The transverse-field Ising model on a triangle of triangles, at Γ = 0.5

With Pauli matrices on 9 sites, H = C − Γ Σ Xᵢ and C = Σ J ZᵢZⱼ over 12 bonds:
J = 1 on 1–3, 1–9, 3–4, 4–6, 6–7, 7–9
J = −1 on 1–2, 2–3, 4–5, 5–6, 7–8, 8–9
Bound the lowest energy E₀.

Bounds are rounded outwards (lower ones down, upper ones up), and the values g(b) are rounded down before they are summed. Errors come from the printed bounds.

C is least, −6, in 28 configurations, such as {1,4,7} down, which frustrates 1–2, 4–5, 7–8. So −6 − 9×0.5 = −10.5 ≤ E₀ ≤ −6. Give each site half of its bonds' energy, of size at most ½Σ|J|. Xᵢ anticommutes with that, so E₀ ≥ −3×√(0.5² + 1²) − 6×√(0.5² + 1.5²) ≥ −12.841. That ignores frustration. Sharing out only 0.2C, and bounding the rest by C's minimum, E₀ ≥ −0.8×6 − 3×√(0.5² + 0.2²) − 6×√(0.5² + 0.3²) ≥ −9.915.

No off-diagonal element is positive, so E₀ ≥ min Hψ/ψ over configurations, for any ψ > 0 (Barta). Take ψ = r^(C/2) with r = 0.58. If flipping site i raises C by 2bᵢ, then Hψ/ψ = Σ g(bᵢ) with g(b) = −b/2 − 0.5×0.58ᵇ, which is at least −1.598 at b = 3, −1.169 at 2, −0.79 at 1, −0.5 at 0, −0.363 at −1, −0.487 at −2, −1.063 at −3. The worst configuration at each value of C:
C | configurations | down spins of the worst | Hψ/ψ
−6 | 28 | {1,4,7} | 3g(3) + 3g(1) + 3g(0) ≥ −8.664
−4 | 78 | {1,4,5} | 2g(3) + g(2) + 2g(1) + 2g(0) + 2g(−1) ≥ −7.671
−2 | 108 | {1,3,6} | g(3) + g(2) + 3g(1) + g(0) + 2g(−1) + g(−2) ≥ −6.85
0 | 116 | {1,3,4,7} | 2g(3) + g(1) + 2g(0) + 2g(−1) + g(−2) + g(−3) ≥ −7.262
2 | 84 | {1,2,5} | g(3) + g(2) + g(1) + g(0) + 2g(−1) + g(−2) + 2g(−3) ≥ −7.396
4 | 48 | {1,3,4,6} | g(2) + 2g(1) + 2g(−1) + 2g(−2) + 2g(−3) ≥ −6.575
6 | 36 | {1,3,4,6,7} | g(3) + g(0) + 2g(−1) + 2g(−2) + 3g(−3) ≥ −6.987
8 | 12 | {2,5} | g(2) + 2g(−1) + 2g(−2) + 4g(−3) ≥ −7.121
12 | 2 | {2,5,8} | 3g(−2) + 6g(−3) ≥ −7.839
So Barta's bound is E₀ ≥ −8.664.

The eigenvector certifies −8.03624 ≤ E₀ ≤ −8.03623. It has mean X ≈ 0.59, and weight ≈ 0.79 on the 28 minima of C. Optimized Barta and Rayleigh bounds, with sizes counted after symmetry, and errors from that upper end relative to the 2.03623 that it gains below −6:
  log ψ ∝ C (1 parameter): −8.639 (30%) and −7.836 (9.8%)
  a weight per bond (3 parameters): −8.351 (15%) and −7.934 (5.0%)
  + ZᵢZⱼ at distance 2 (5 parameters): −8.158 (6.0%) and −8.017 (0.94%)
  + all ZᵢZⱼ (8 parameters): −8.102 (3.2%) and −8.024 (0.60%)
  + any function of each bᵢ (9 parameters): −8.087 (2.5%) and −8.0284 (0.38%)
Minimizing ⟨H⟩ subject only to ⟨O†O⟩ ≥ 0 needs no enumeration. It gives −8.665 (31%; 26 moments) with O spanned by 1 and single Paulis, −8.380 (17%; 51 moments) with bond ZZ too and −8.060 (1.2%; 286 moments, 0.2 s) with all bond strings.

The two simple lower bounds at other fields, each retuned, with wC shared out among the sites and the rest bounded by C's minimum:
Γ | w | anticommutation ≥ | r | Barta ≥ | E₀ ≤
0.25 | 0.1 | −7.96 | 0.46 | −7.17 | −6.87
1 | 0.4 | −13.83 | 0.695 | −12.10 | −11.23
3 | 1 | −29.62 | 0.86 | −28.47 | −27.89
10 | 1 | −90.83 | 0.9525 | −90.50 | −90.28